The vorticity at which a superconducting disc nucleates in a non-uniform field

The linearized Ginzburg–Landau operator H = (−i∇ − A)² acts on the continuum disc r < 1, with ∂ψ/∂r = 0 at r = 1. The field is B = 4 − 16r², plus a line of 0.25 flux quanta at the centre, where ψ vanishes, so A_φ = 0.25/r + 2r − 4r³. Which angular factor e^(imφ) has the lowest level E, and what is E?

Bounds are rounded outwards (lower ones down, upper ones up). Gaps come from the printed numbers.

The enclosed flux is Φ = 0.25 + 2r² − 4r⁴ quanta, and sector m has the potential (m − Φ)²/r². Since −1.75 ≤ Φ ≤ 0.5, any m < −2 or m > 1 has a higher potential everywhere than the nearer of those two, and can't be lowest. Put x = r² and write the radial function as r^|m − 0.25| f(x). For f > 0 obeying the boundary conditions, a sector's lowest level lies within the range of Hf/f (Barta). When its numerator and denominator are expanded in x^j(1 − x)^(n − j), with n the larger degree, Hf/f is a weighted mean of the ratios of their coefficients. Numerical solutions suggest separating the sectors at 2.6.

m = 0: Hf = −4x f″ − 5f′ + (1 + 2x − 16x² + 16x³)f, with f′(1) = −(1/8)f(1).
  f = 9 + x − 4x² + 2x³, f′ = 1 − 8x + 6x²,
  Hf/f = (4 + 91x − 224x² + 122x³ + 84x⁴ − 96x⁵ + 32x⁶)/(9 + x − 4x² + 2x³).
The ratios are 4/9 ≈ 0.44, 115/55 ≈ 2.09, 291/136 ≈ 2.14, 216/176 ≈ 1.23, 76/127 ≈ 0.60, 21/49 ≈ 0.43, 13/8 ≈ 1.63, all below 2.6.

m = −2: Hf = −4x f″ − 13f′ + (9 − 14x − 16x² + 16x³)f, with f′(1) = −(9/8)f(1).
  f = 17 − 9x, f′ = −9,
  Hf/f = (270 − 319x − 146x² + 416x³ − 144x⁴)/(17 − 9x).
The ratios are 270/17 ≈ 15.88, 761/59 ≈ 12.90, 517/75 ≈ 6.89, 247/41 ≈ 6.02, 77/8 ≈ 9.63, all above 2.6.

m = −1: Hf = −4x f″ − 9f′ + (5 − 6x − 16x² + 16x³)f, with f′(1) = −(5/8)f(1).
  f = 10 + 2x − 5x² + x³, f′ = 2 − 10x + 3x²,
  Hf/f = (32 + 80x − 248x² + 163x³ + 106x⁴ − 96x⁵ + 16x⁶)/(10 + 2x − 5x² + x³).
The ratios are 32/10 ≈ 3.20, 272/62 ≈ 4.39, 632/155 ≈ 4.08, 611/201 ≈ 3.04, 387/143 ≈ 2.71, 205/53 ≈ 3.87, 53/8 ≈ 6.63, all above 2.6.

m = 1: Hf = −4x f″ − 7f′ − (3 − 10x + 16x² − 16x³)f, with f′(1) = −(3/8)f(1).
  f = 16 − 13x + 6x² − 2x³ + x⁴, f′ = −13 + 12x − 6x² + 4x³,
  Hf/f = (43 + 67x − 314x² + 454x³ − 327x⁴ + 138x⁵ − 48x⁶ + 16x⁷)/(16 − 13x + 6x² − 2x³ + x⁴).
The ratios are 43/16 ≈ 2.69, 368/99 ≈ 3.72, 991/264 ≈ 3.75, 1394/393 ≈ 3.55, 1194/353 ≈ 3.38, 649/192 ≈ 3.38, 196/59 ≈ 3.32, 29/8 ≈ 3.63, all above 2.6.

So the ground state has m = 0. Polynomials fitted to flatten Hf/f about the numerical energies, checked exactly, for it and for m = 1, which lies about 2.22 higher:
degree | E ≥ | E ≤ | m = 1 level ≥ | ≤ | E's gap/splitting | seconds
3 | 0.77 | 1.72 | 2.91 | 3.89 | 0.43 | 0.01
4 | 1.213 | 1.258 | 3.37 | 3.54 | 0.020 | 0.02
6 | 1.2348 | 1.2385 | 3.4588 | 3.4604 | 0.0017 | 0.02
8 | 1.236608 | 1.236637 | 3.459560 | 3.459660 | 1.3e-5 | 0.03
11 | 1.23662284 | 1.23662306 | 3.45961010 | 3.45961033 | 9.9e-8 | 0.06

The candidate sectors' lowest levels are about 8.727 (m = −2), 4.155 (m = −1), 1.237 (m = 0) and 3.460 (m = 1).

The lowest sector as B is scaled, with the flux line fixed:
factor | m | lower | upper
0.3 | 0 | 0.6336 | 0.6337
0.55 | 0 | 0.7683 | 0.7684
0.85 | 0 | 1.0488 | 1.0489
1 | 0 | 1.2366 | 1.2367
1.1 | 0 | 1.3788 | 1.3789